Raising a lower bound with batches of operators: 4 electrons in 5 orbitals of the molecule NC1=CB1 with its C3–H7 bond stretched to 1.25 Å

The molecule C₂H₄BN (SMILES NC1=CB1, with its heavy atoms numbered from the left), with its C3–H7 bond stretched from 1.07 to 1.25 Å. Bond lengths in Å: C2–C3 1.37; C3–B 1.47; C2–B 1.49. We keep 4 electrons in 5 localized RHF/6-31G orbitals, and freeze the other 24. Filled in the mean field: 1 = σ(C3–H7), 2 = π(C2–C3–B). Empty: 3 = πx*(C3–B), 4 = πx*(C2–C3), 5 = σ*(C3–H7).

Let a_p and b_p remove an up and a down electron from orbital p, and E_pq = a_p†a_q + b_p†b_q. Then H = Σ h_pq E_pq + ½ Σ (pq|rs) (E_pq E_rs − δ_qr E_ps) is defined by these rounded integrals, with h_pq = h_qp and (pq|rs) = (qp|rs) = (rs|pq). Any others are set to zero. That can drop small repulsion integrals, apart from their mean field, which we add to h. With that and the rounding, this H is only a model of the active space. Energies are in millihartree.
h11 = −1915, h22 = −1491, h33 = −941, h44 = −1096, h55 = −1216, h15 = −160, h23 = −181, h24 = 171, h34 = 154
(11|11) = 627, (11|22) = 340, (11|33) = 276, (11|44) = 336, (11|55) = 607, (22|22) = 417, (22|33) = 362, (22|44) = 417, (22|55) = 340, (33|33) = 435, (33|44) = 326, (33|55) = 276, (44|44) = 484, (44|55) = 338, (55|55) = 633
(12|12) = 17, (13|13) = 11, (14|14) = 19, (15|15) = 160, (23|23) = 71, (24|24) = 105, (25|25) = 11, (34|34) = 39, (35|35) = 8, (45|45) = 14
(11|15) = 17, (11|23) = 77, (11|24) = −90, (11|34) = −67, (22|15) = 78, (22|23) = 40, (22|24) = −8, (22|34) = −16, (33|15) = 60, (33|23) = −44, (33|24) = −16, (33|34) = −7, (44|15) = 79, (44|23) = 71, (44|24) = 40, (44|34) = 8, (55|15) = −6, (55|23) = 76, (55|24) = −87, (55|34) = −66
(12|13) = 13, (12|14) = −17, (12|25) = 12, (12|35) = 10, (12|45) = −13, (13|14) = −14, (13|25) = 9, (13|35) = 8, (13|45) = −11, (14|25) = −13, (14|35) = −11, (14|45) = 15, (15|23) = 26, (15|24) = −32, (15|34) = −26, (23|24) = −13, (23|34) = −18, (24|34) = 59, (25|35) = 9, (25|45) = −12, (35|45) = −10

E₀ is the lowest energy of this finite-basis H for 4 electrons with total spin 0. ⟨H⟩ is linear in the moments γ_pq = ⟨E_pq⟩ and Γ(pq|rs) = ⟨E_pq E_rs⟩ − δ_qr γ_ps, the spin-free one- and two-electron reduced density matrices (RDMs). As H is real, we can take the state to be real, with γ_pq = γ_qp and Γ(pq|rs) = Γ(rs|pq) = Γ(qp|sr). Minimizing ⟨H⟩ over all values of the moments that meet a chosen set of necessary conditions is a semidefinite program, and gives a lower bound (the variational 2-RDM method, or bootstrap).

Our operators are the excitations E_pq, the triplet excitations M_pq = √6 b_p†a_q, the singlet pairs S_pq = b_q a_p + b_p a_q, the triplet pairs T_pq = √6 a_q a_p, the hole pairs S† and T†, and c_p = √2 a_p and c†. The square roots only clear fractions. Averaging a state over all directions of its spin leaves γ and Γ unchanged, so we always do so, for trial states too. Then γ and Γ determine the averages of our operators' products, through ⟨a_p†a_q⟩ = γ_pq/2, ⟨a_p†b_r†b_s a_q⟩ = [2Γ(pq|rs) + Γ(ps|rq)]/6 and ⟨a_p†a_r†a_s a_q⟩ = [Γ(pq|rs) − Γ(ps|rq)]/6, and the same with a and b exchanged.

The N-representability conditions that we impose are:
- Sum rules, two for the number of electrons and one for the total spin: Σ γ_pp = 4, Σ_r Γ(pq|rr) = 3γ_pq and Σ_r Γ(pr|rq) = 0.
- The square O†O has ⟨O†O⟩ ≥ 0 for every real combination O of the operators in a chosen basis, so that their moment matrix ⟨A†B⟩ is positive semidefinite. It has a block for each type of operator, and the constant 1 counts as type E. Complete blocks give the P (S, T), Q (S†, T†) and G (E, M) conditions.

For a cubic operator O, the three-body terms cancel in the anticommutator {O†, O} = O†O + OO†, which we take as its square. So ⟨{O†, O}⟩ ≥ 0 is one more condition on the same moments (Erdahl). Cubic operators in the basis get blocks of their own, with entries ⟨{A†, B}⟩. The blocks Ec and Ma hold the products E_pq c_r (spin 1/2) and M_pq a_r (spin 3/2), and if complete they give the T2 condition. Sc and Ta hold S_pq c_r (spin 1/2) and T_pq a_r (spin 3/2), and give T1. Not all are independent, as S_pq c_r + S_qr c_p + S_rp c_q = 0.

This H is small enough to diagonalize, so we do that first. To make a trial state, we take the main kets of the exact lowest state, and optimize and round their amplitudes. This trial state, which we don't normalize, gives an upper bound. In its kets, pq creates the singlet pair a_p†b_q† + a_q†b_p†, and pp creates a_p†b_p†.
ψ = 1000|11 22⟩ − 121|11 44⟩ − 110|22 55⟩ − 74|11 33⟩ + 24|11 34⟩ − 18|12 45⟩ + 14|44 55⟩ + 12|12 35⟩ − 11|22 44⟩ + 10|22 34⟩ + 9|33 55⟩ − 7|15 23⟩ + 6|15 24⟩ − 6|22 33⟩ − 5|11 55⟩ + 4|11 23⟩ − 4|15 22⟩ − 4|34 55⟩ + 3|11 24⟩ − 3|15 34⟩
Its energy is U ≈ −4482.536, and its correlation energy, counted from its first ket, is 41. The orbitals hold 1.97, 1.96, 0.01, 0.03 and 0.03 electrons. By the gap we mean U minus the lower bound, and by a gain or loss a rise or fall of the lower bound. We also use E₀ to judge our progress and decide when to stop.

We start with every linear and quadratic operator in the basis. The bound is then −4484.389.

For a large molecule, one solve for each operator is too slow, so here we add batches of up to 4. A candidate is an operator or small group that would give its block a negative eigenvalue at the minimizer, and its square is that of the lowest eigenvector. In each round we shortlist up to 80 candidates, by cheap estimates that use ψ. Choices are made before rounding, and ties or very near ties are broken arbitrarily. Gains, losses and computed bounds follow from the rounded gaps, so a very small gain or loss shows as zero. Moments, matrix entries, weights and other diagnostics are each rounded from unrounded values, so they can disagree in the last digits, or show as zero when small. Numbers are computed in floating point unless they are called proved. Proved bounds are rounded outwards, and the windows between them come from the printed numbers, as do percentages. By the minimizer we mean the optimal moments, taken near their analytic centre if they aren't unique.

If a square averages to −v at the minimizer, forcing it up to zero should raise the bound by about kv²/2, where k is its stiffness. A new operator often gains more than that, since it allows other squares too. One extra solve gives the stiffness of every square: 1/k = gᵀ(∇²Φ)⁻¹g, where g is the gradient of that average with respect to the independent moments, and Φ = −μ Σ log det is the interior-point solver's barrier, summed over the blocks and scalar inequalities, at the central path's point with μ = gap/200.

Candidates can overlap, if they push the minimizer the same way. With C_ij = g_iᵀ(∇²Φ)⁻¹g_j, the overlap of two is C_ij/√(C_ii C_jj), and a batch's joint estimate is the maximum of w·v − wᵀCw/2 over weights w ≥ 0. We fill batches in several ways: by violation per operator, by estimate per operator, by whatever adds most to the joint estimate per operator, and by estimate within each of the two most promising blocks, if that gives a full batch that is new. To offset the factors √6, we divide the violations in blocks Ma and Ta by 1.5 before comparing them. We then solve again for each batch and keep the best. The gains of single candidates and pairs are shown only for comparison, and the pairs are mostly those with the lowest and highest overlaps.

Round 1. The gap is 1.853.
The candidates in any of the batches:
add | lowest eigenvector of the enlarged matrix | eigenvalue −v | eigenvector's square in ψ | k | kv²/2 | gain
M11a5, M21a3, M21a4 | M11a5 + 0.2 M21a4 − 0.1 M21a3 | −0.0077 | 0.00031 | 24000 | 0.71 | 0.474
M21a5 | M21a5 | −0.00093 | 0.0022 | 13000 | 0.006 | 0.008
S11c3, S11c4, S12c5 | S12c5 − 0.2 S11c4 + 0.1 S11c3 | −0.0081 | 0.00051 | 7600 | 0.25 | 0.308
S35c1, S45c1, S55c2 | 0.8 S45c1 − 0.5 S35c1 − 0.2 S55c2 | −0.0068 | 0.0019 | 20000 | 0.46 | 0.407
S55c1 | S55c1 | −0.0011 | 0.0029 | 14000 | 0.008 | 0.009
Some pairs of them:
one | other | overlap | gain from both
M11a5, M21a3, M21a4 | S11c3, S11c4, S12c5 | 0.83 | 0.477
M11a5, M21a3, M21a4 | S35c1, S45c1, S55c2 | 0.31 | 0.550
M21a5 | S11c3, S11c4, S12c5 | −0.69 | 0.446
S35c1, S45c1, S55c2 | S55c1 | −0.14 | 0.437
The batches:
filled by | candidates | sum of estimates | joint estimate | gain
most violated | S11c3, S11c4, S12c5; S55c1 | 0.258 | 0.25 | 0.308
highest estimates | M11a5, M21a3, M21a4; S55c1 | 0.718 | 0.70 | 0.474
best joint estimate | M11a5, M21a3, M21a4; M21a5 | 0.716 | 1.0 | 0.526
block Sc only | S35c1, S45c1, S55c2; S55c1 | 0.468 | 0.48 | 0.437
We keep M11a5, M21a3, M21a4 and M21a5.

The dual solution is a certificate: it writes ⟨H⟩ as the bound plus nonnegative terms, such as weighted squares. A term's slack is its value in ψ, so the slacks add up to the gap and show where the bound, or ψ, falls short. In a tight certificate, an operator's square can therefore have a large weight only if the operator nearly annihilates ψ. A certificate's split into squares isn't unique, so squares that we quote in different places can come from different splits.

Round 2. The gap is 1.327.
Terms with most slack, taking at most one from each block: the square of E12 + 0.76 E53 + 0.7 E45 − 0.64 E21 + … with weight 17 has 0.36; the square of T15 − 0.13 T24 + 0.11 T23 + … with weight 136 has 0.27; the square of M21a5 with weight 39 has 0.09.
The off-diagonal moments that lower the minimizer's energy most, relative to ψ, are Γ(15|15) = −0.222 (−0.217 in ψ; coefficient 160 in ⟨H⟩, counting every term with this moment), Γ(24|24) = −0.242 (−0.236 in ψ; coefficient 105 in ⟨H⟩), Γ(11|24) = 0.0139 (0.0105 in ψ; coefficient −180 in ⟨H⟩) and Γ(13|14) = 0.032 (0.019 in ψ; coefficient −28 in ⟨H⟩).
The candidates in any of the batches:
add | eigenvector | −v | in ψ | k | kv²/2 | gain
M12a4 | M11a5 + 0.2 M21a4 − 0.1 M21a3 + 0.1 M12a4 | −0.00034 | 0.00074 | 590000 | 0.034 | 0.028
M12a5 | M21a5 + 0.1 M12a5 | −0.0022 | 0.00095 | 27000 | 0.065 | 0.073
M21a2 | M21a2 + 0.1 M11a5 + 0.03 M21a4 | −0.0013 | 0.0011 | 24000 | 0.020 | 0.008
M22a5 | 0.9 M22a5 − 0.4 M11a5 − 0.2 M21a4 + 0.2 M21a3 | −0.0062 | 0.00047 | 6500 | 0.12 | 0.138
S11c5, S22c5, S34c5 | S11c5 − 0.08 S22c5 − 0.03 S34c5 | −0.0068 | 0.00076 | 27000 | 0.62 | 0.492
S11c5, S34c5 | S11c5 − 0.03 S34c5 | −0.0050 | 0.0020 | 17000 | 0.21 | 0.206
Some pairs of them:
one | other | overlap | gain from both
M12a4 | M12a5 | 0.32 | 0.092
M12a5 | M22a5 | −0.53 | 0.340
M22a5 | S11c5, S22c5, S34c5 | −0.16 | 0.602
M22a5 | S11c5, S34c5 | 0.27 | 0.268
The batches:
filled by | candidates | sum of estimates | joint estimate | gain
most violated | M22a5; S11c5, S34c5; M12a5 | 0.395 | 0.76 | 0.437
highest estimates | S11c5, S22c5, S34c5; M22a5 | 0.74 | 0.87 | 0.602
best joint estimate | S11c5, S22c5, S34c5; M22a5 | 0.74 | 0.87 | 0.602
block Ma only | M22a5; M12a5; M12a4; M21a2 | 0.239 | 0.51 | 0.373
We keep M22a5, S11c5, S22c5 and S34c5.

Round 3. The gap is 0.725.
Slack in each block or other part of the certificate, leaving out any that rounds to zero: E 0.34, M 0.07, S 0.07, S† 0.16, T 0.03, Ma 0.03, Sc 0.03.
Terms with most slack: the square of E15 − 0.47 E55 − 0.45 E11 + 0.71 + … with weight 196 has 0.16; the square of S22† + 0.32 S11† + 0.13 S24† + 0.13 S44† + … with weight 57 has 0.10.
The candidates in any of the batches:
add | eigenvector | −v | in ψ | k | kv²/2 | gain
M32a5, M42a5, M51a5 | 0.8 M51a5 + 0.6 M11a5 + 0.1 M42a5 − 0.1 M22a5 + … | −0.0036 | 0.00015 | 18000 | 0.12 | 0.141
M41a2 | 0.8 M22a5 − 0.5 M11a5 − 0.3 M21a4 + 0.011 M41a2 + … | −0.00030 | 0.00034 | 390000 | 0.018 | 0.018
S23c5, S24c5 | S11c5 − 0.3 S24c5 + 0.1 S23c5 − 0.08 S22c5 + … | −0.0021 | 0.0022 | 14000 | 0.031 | 0.056
S23c5, S24c5, S34c1 | 0.9 S11c5 − 0.3 S24c5 + 0.2 S23c5 + 0.2 S34c1 + … | −0.0033 | 0.0029 | 7200 | 0.039 | 0.065
S44c5 | S11c5 − 0.03 S34c5 + 0.021 S44c5 + … | −0.0017 | 0.0014 | 16000 | 0.023 | 0.055
S55c1 | 0.9 S11c5 + 0.3 S55c1 − 0.08 S22c5 + … | −0.00086 | 0.00053 | 61000 | 0.023 | 0.044
Some pairs of them:
one | other | overlap | gain from both
M32a5, M42a5, M51a5 | S55c1 | 0.65 | 0.142
M41a2 | S44c5 | −0.01 | 0.074
S23c5, S24c5 | S44c5 | −0.29 | 0.126
S23c5, S24c5 | S55c1 | 0.20 | 0.087
The batches:
filled by | candidates | sum of estimates | joint estimate | gain
most violated | S44c5; S23c5, S24c5, S34c1 | 0.062 | 0.083 | 0.134
highest estimates | M32a5, M42a5, M51a5; S44c5 | 0.143 | 0.12 | 0.184
best joint estimate | M32a5, M42a5, M51a5; M41a2 | 0.138 | 0.14 | 0.156
block Sc only | S44c5; S55c1; S23c5, S24c5 | 0.077 | 0.085 | 0.152
We keep M32a5, M42a5, M51a5 and S44c5.

Round 4. The gap is 0.541.
Terms with most slack: the square of E15 − 0.27 E24 + 0.18 E11 − 0.47 + … with weight 338 has 0.09; the square of S22† + 0.43 S11† + 0.13 S44† + 0.11 S15† + … with weight 48 has 0.07.
The candidates in any of the batches:
add | eigenvector | −v | in ψ | k | kv²/2 | gain
M12a5 | M21a5 + 0.09 M12a5 | −0.0015 | 0.00084 | 32000 | 0.036 | 0.024
M21a2 | 0.8 M21a2 − 0.5 M51a5 + 0.1 M22a5 − 0.04 M42a5 + … | −0.0013 | 0.00013 | 12000 | 0.010 | 0.011
M23a5 | 0.9 M22a5 − 0.2 M51a5 + 0.2 M21a3 + 0.011 M23a5 + … | −0.00047 | 0.00048 | 79000 | 0.009 | 0.015
M24a5 | 0.9 M22a5 − 0.3 M51a5 + 0.2 M21a3 + 0.014 M24a5 + … | −0.00051 | 0.00060 | 81000 | 0.011 | 0.020
M41a2 | 0.8 M22a5 − 0.5 M11a5 − 0.3 M21a4 + 0.011 M41a2 + … | −0.00028 | 0.00032 | 360000 | 0.014 | 0.016
S11c4, S22c3, S22c4, S33c4 | S22c4 − 0.2 S22c3 − 0.08 S11c4 + 0.07 S33c4 | −0.0055 | 0.0010 | 4400 | 0.067 | 0.069
S22c3, S22c4, S33c4 | S22c4 − 0.2 S22c3 + 0.07 S33c4 | −0.0043 | 0.0025 | 4900 | 0.045 | 0.040
S22c4, S33c4, S44c3 | S22c4 + 0.07 S33c4 + 0.023 S44c3 | −0.0040 | 0.0021 | 5900 | 0.047 | 0.038
S24c1 | 0.8 S11c5 − 0.6 S24c1 − 0.1 S22c5 + … | −0.0015 | 0.00042 | 4100 | 0.005 | 0.010
S33c5 | S11c5 + 0.01 S33c5 + … | −0.00054 | 0.00034 | 56000 | 0.008 | 0.021
Some pairs of them:
one | other | overlap | gain from both
M12a5 | M21a2 | −0.40 | 0.063
M12a5 | S11c4, S22c3, S22c4, S33c4 | 0.39 | 0.069
M21a2 | M23a5 | −0.02 | 0.023
S11c4, S22c3, S22c4, S33c4 | S24c1 | 0.41 | 0.069
The batches:
filled by | candidates | sum of estimates | joint estimate | gain
most violated | S24c1; S22c3, S22c4, S33c4 | 0.050 | 0.044 | 0.040
highest estimates | M12a5; S22c4, S33c4, S44c3 | 0.083 | 0.065 | 0.043
best joint estimate | M12a5; M21a2; S33c5; M23a5 | 0.063 | 0.087 | 0.094
block Ma only | M12a5; M41a2; M24a5; M21a2 | 0.071 | 0.077 | 0.088
block Sc only | S11c4, S22c3, S22c4, S33c4 | 0.067 | 0.067 | 0.069
We keep M12a5, M21a2, M23a5 and S33c5.

Round 5. The gap is 0.447.
The candidates in any of the batches:
add | eigenvector | −v | in ψ | k | kv²/2 | gain
M24a5 | 0.8 M22a5 − 0.4 M11a5 − 0.2 M21a2 + 0.009 M24a5 + … | −0.00019 | 0.00029 | 210000 | 0.004 | 0.008
M31a5 | M21a5 − 0.3 M31a5 + 0.09 M12a5 | −0.00028 | 0.0010 | 63000 | 0.002 | 0.006
M41a2 | 0.7 M21a2 + 0.6 M22a5 − 0.3 M11a5 + 0.013 M41a2 + … | −0.00041 | 0.00015 | 160000 | 0.013 | 0.016
M41a5 | 0.9 M21a5 + 0.4 M41a5 + 0.09 M12a5 | −0.00075 | 0.0011 | 40000 | 0.011 | 0.022
M51a2 | M21a5 + 0.1 M12a5 + 0.011 M51a2 | −0.00040 | 0.00073 | 190000 | 0.015 | 0.019
S11c4, S22c3, S22c4, S33c4 | S22c4 − 0.2 S22c3 − 0.09 S11c4 + 0.07 S33c4 | −0.0030 | 0.0010 | 6600 | 0.030 | 0.048
Some pairs of them:
one | other | overlap | gain from both
M24a5 | M41a2 | 0.78 | 0.022
M31a5 | M41a5 | −0.35 | 0.038
M41a2 | S11c4, S22c3, S22c4, S33c4 | 0.04 | 0.075
M41a5 | S11c4, S22c3, S22c4, S33c4 | 0.22 | 0.054
The batches:
filled by | candidates | sum of estimates | joint estimate | gain
most violated | S11c4, S22c3, S22c4, S33c4 | 0.030 | 0.029 | 0.048
highest estimates | M51a2; M41a2; M41a5; M24a5 | 0.043 | 0.036 | 0.065
best joint estimate | M51a2; M41a5; M41a2; M31a5 | 0.041 | 0.044 | 0.092
We keep M31a5, M41a2, M41a5 and M51a2.

Round 6. The gap is 0.355.
The candidates in any of the batches:
add | eigenvector | −v | in ψ | k | kv²/2 | gain
M13a5 | 0.9 M21a5 + 0.4 M41a5 − 0.2 M31a5 + 0.006 M13a5 + … | −0.00017 | 0.00083 | 590000 | 0.009 | 0.010
M14a5 | 0.9 M21a5 + 0.4 M41a5 − 0.3 M31a5 − 0.008 M14a5 + … | −0.00020 | 0.00080 | 380000 | 0.008 | 0.011
M34a5, M43a5, M44a5 | 0.6 M34a5 + 0.5 M43a5 − 0.4 M44a5 + 0.4 M51a5 + … | −0.0017 | 0.00014 | 18000 | 0.026 | 0.046
M51a3 | 0.9 M21a5 + 0.4 M41a5 − 0.2 M31a5 − 0.05 M51a3 + … | −0.00018 | 0.00083 | 610000 | 0.010 | 0.011
M51a4 | 0.9 M21a5 + 0.3 M41a5 − 0.2 M31a5 + 0.04 M51a4 + … | −0.00016 | 0.00081 | 680000 | 0.009 | 0.010
S15c2, S22c4, S33c4, S44c3 | 0.9 S22c4 + 0.4 S15c2 + 0.07 S33c4 + 0.021 S44c3 | −0.0022 | 0.00069 | 8100 | 0.020 | 0.021
Some pairs of them:
one | other | overlap | gain from both
M13a5 | M51a3 | 0.91 | 0.012
M14a5 | M51a4 | 0.88 | 0.013
M34a5, M43a5, M44a5 | M51a4 | −0.08 | 0.059
M34a5, M43a5, M44a5 | S15c2, S22c4, S33c4, S44c3 | −0.21 | 0.070
The batches:
filled by | candidates | sum of estimates | joint estimate | gain
most violated | S15c2, S22c4, S33c4, S44c3 | 0.020 | 0.019 | 0.021
highest estimates | M51a3; M13a5; M51a4; M14a5 | 0.036 | 0.011 | 0.029
best joint estimate | M51a3; M34a5, M43a5, M44a5 | 0.036 | 0.037 | 0.061
We keep M34a5, M43a5, M44a5 and M51a3. Since M51a3 takes an electron from the nearly empty πx*(C3–B), and its adjoint takes an electron from the nearly empty σ*(C3–H7), both nearly annihilate ψ, and its square averages to only 0.11 there. The new certificate has M51a3 in the square of M21a5 + 0.42 M41a5 − 0.28 M31a5 − 0.05 M51a3 + …, with weight 51, and its cross terms with M51a3 supply 16 of the coefficient 18 of Γ(25|35) in ⟨H⟩.

Round 7. The gap is 0.294.
Slack by part: E 0.086, M 0.049, S 0.037, S† 0.040, T 0.002, Ma 0.069, Sc 0.011.
Terms with most slack: the square of E15 − 0.13 E24 + 0.12 E51 − 0.24 + … with weight 404 has 0.08; the square of M21a5 + 0.42 M41a5 − 0.28 M31a5 + 0.12 M12a5 + … with weight 51 has 0.05; the square of S11† + 0.8 S22† + 0.23 S15† − 0.14 S24† + … with weight 25 has 0.040.
The candidates in any of the batches:
add | eigenvector | −v | in ψ | k | kv²/2 | gain
M11a2 | 0.8 M11a2 + 0.4 M41a5 − 0.3 M31a5 + 0.2 M21a5 + … | −0.0011 | 0.00043 | 14000 | 0.008 | 0.018
M11a3, M11a4 | 0.8 M21a5 + 0.5 M11a4 − 0.4 M11a3 + 0.1 M41a5 + … | −0.0019 | 0.00006 | 15000 | 0.027 | 0.023
M14a5 | 0.7 M21a5 + 0.6 M41a5 − 0.5 M31a5 − 0.012 M14a5 + … | −0.00051 | 0.00047 | 140000 | 0.018 | 0.021
M53a4 | 0.9 M44a5 − 0.3 M43a5 − 0.3 M34a5 + 0.08 M53a4 + … | −0.00041 | 0.00019 | 160000 | 0.013 | 0.012
S14c2 | 0.9 S11c5 − 0.4 S14c2 − 0.06 S22c5 + … | −0.00024 | 0.00031 | 63000 | 0.002 | 0.004
S23c5 | S11c5 + 0.08 S23c5 − 0.04 S22c5 + … | −0.00039 | 0.00049 | 27000 | 0.002 | 0.006
S24c1 | 0.8 S11c5 + 0.6 S24c1 + 0.06 S22c5 + … | −0.0011 | 0.00040 | 16000 | 0.010 | 0.009
S35c2 | S11c5 − 0.04 S22c5 − 0.04 S35c2 + … | −0.00010 | 0.00021 | 390000 | 0.002 | 0.004
Some pairs of them:
one | other | overlap | gain from both
M11a3, M11a4 | M14a5 | −0.24 | 0.047
M11a3, M11a4 | S24c1 | 0.68 | 0.023
M14a5 | S14c2 | −0.13 | 0.026
S23c5 | S35c2 | 0.97 | 0.006
The batches:
filled by | candidates | sum of estimates | joint estimate | gain
most violated | S24c1; M11a2; M11a3, M11a4 | 0.045 | 0.028 | 0.030
highest estimates | M14a5; M11a3, M11a4; M53a4 | 0.058 | 0.070 | 0.060
best joint estimate | M14a5; M11a3, M11a4; M53a4 | 0.058 | 0.070 | 0.060
block Sc only | S24c1; S23c5; S35c2; S14c2 | 0.016 | 0.012 | 0.014
We keep M11a3, M11a4, M14a5 and M53a4. To see why M41a5 and M14a5 go together, note that (M41a5)†|22 44⟩ = −(M14a5)†|11 22⟩. These kets have amplitudes −11 and 1000 in ψ, so they cancel in the adjoint of M41a5 − 0.011 M14a5. Its square averages to 0.0016 in ψ, against 0.0023 for M41a5 alone. The new certificate has M14a5 in the square of M41a5 + 0.84 M21a5 − 0.71 M31a5 − 0.019 M14a5 + …, with weight 27, and its cross terms with M14a5 supply 3.1 of the coefficient 19 of Γ(14|14) in ⟨H⟩.

Round 8. The gap is 0.234.
The candidates in any of the batches:
add | eigenvector | −v | in ψ | k | kv²/2 | gain
M11a2 | 0.7 M11a2 − 0.7 M21a5 + 0.09 M11a3 − 0.06 M31a5 + … | −0.0012 | 0.00017 | 5700 | 0.004 | 0.010
M13a4, M52a4 | 0.8 M52a4 + 0.5 M51a5 + 0.2 M22a5 + 0.1 M42a5 + … | −0.00089 | 0.00055 | 21000 | 0.008 | 0.015
M13a5 | 0.8 M41a5 − 0.6 M31a5 − 0.2 M11a4 + 0.007 M13a5 + … | −0.000088 | 0.00039 | 420000 | 0.002 | 0.004
M31a2 | 0.6 M22a5 + 0.6 M21a2 − 0.4 M11a5 + 0.005 M31a2 + … | −0.000084 | 0.000069 | 1100000 | 0.004 | 0.005
M51a4, M52a5 | 0.7 M52a5 − 0.5 M21a5 − 0.4 M41a5 + 0.2 M51a3 + … | −0.0015 | 0.00014 | 10000 | 0.011 | 0.070
S12c3, S12c4 | 0.7 S11c5 + 0.5 S12c4 − 0.4 S12c3 − 0.2 S22c5 + … | −0.00082 | 0.00013 | 49000 | 0.016 | 0.012
S23c5 | S11c5 + 0.06 S23c5 − 0.04 S22c5 + … | −0.00025 | 0.00026 | 35000 | 0.001 | 0.003
S23c5, S24c5 | S11c5 − 0.1 S24c5 + 0.1 S23c5 − 0.04 S22c5 + … | −0.00076 | 0.00071 | 19000 | 0.005 | 0.014
Some pairs of them:
one | other | overlap | gain from both
M11a2 | M51a4, M52a5 | 0.97 | 0.072
M13a4, M52a4 | S12c3, S12c4 | 0.56 | 0.021
M13a5 | M51a4, M52a5 | −0.03 | 0.073
M13a5 | S12c3, S12c4 | −0.22 | 0.017
The batches:
filled by | candidates | sum of estimates | joint estimate | gain
most violated | M11a2; M51a4, M52a5; S23c5 | 0.016 | 0.012 | 0.073
highest estimates | S12c3, S12c4; M51a4, M52a5 | 0.027 | 0.023 | 0.070
best joint estimate | S12c3, S12c4; M13a5; M31a2 | 0.022 | 0.025 | 0.021
block Sc only | S12c3, S12c4; S23c5, S24c5 | 0.021 | 0.019 | 0.024
block Ma only | M51a4, M52a5; M13a4, M52a4 | 0.019 | 0.016 | 0.073
We keep M13a4, M51a4, M52a4 and M52a5. Note that (M52a4)†|12 35⟩ = (M13a4)†|11 22⟩ and (M52a4)†|15 23⟩ = −(M13a4)†|11 22⟩. In ψ, |12 35⟩, |15 23⟩ and |11 22⟩ have amplitudes 12, −7 and 1000, so they cancel in the adjoint of M52a4 − 0.019 M13a4. Its square averages to 0.0020 in ψ, against 0.0041 for M52a4 alone.

With 32 operators added, the bound is −4482.697 and the gap is 0.161. We stop here to keep the program small.

To judge what completing one block would gain, we can add up kv²/2 over the negative eigenvectors that it would have at the last minimizer:
block | lowest eigenvalue | Σ kv²/2 | gain
Ec | −0.00068 | 0.069 | 0.112
Ma | −0.00059 | 0.014 | 0.032
Sc | −0.00059 | 0.009 | 0.018
Ta | 0 | 0 | 0.000
Completing every cubic block would leave a gap of 0.048.

The sum-of-squares certificate for the conditions that we chose, rounded to rational numbers and verified in exact arithmetic, proves E₀ ≥ −4482.697. These are some of its main squares:
weight | operator | slack
171 | S55 + 0.15 S33 + 0.11 S11 + 0.1 S44 + … | 0.003
90 | M52a5 − 0.46 M41a5 + 0.33 M11a4 + 0.29 M31a5 + … | 0.016
81 | M21a5 + 0.51 M11a4 − 0.39 M11a3 + 0.27 M41a5 + … | 0.006
53 | M51a5 + 0.59 M11a5 − 0.51 M21a2 + 0.18 M22a5 + … | 0.003
40 | M44a5 − 0.6 M21a2 − 0.47 M43a5 − 0.45 M34a5 + … | 0.008
32 | M22a5 − 0.48 M21a2 + 0.43 M11a5 + 0.31 M52a4 + … | 0.003
Since M43a5 takes an electron from the nearly empty πx*(C3–B), and its adjoint takes an electron from the nearly empty πx*(C2–C3), both nearly annihilate ψ, and its square averages to only 0.086 there.

With the trial state, we have proved −4482.697 ≤ E₀ ≤ −4482.535, a window of 0.162, or 0.40% of ψ's correlation energy. Our earlier diagonalization gave E₀ ≈ −4482.569, so the lower bound is off by 0.128 and the upper by 0.034.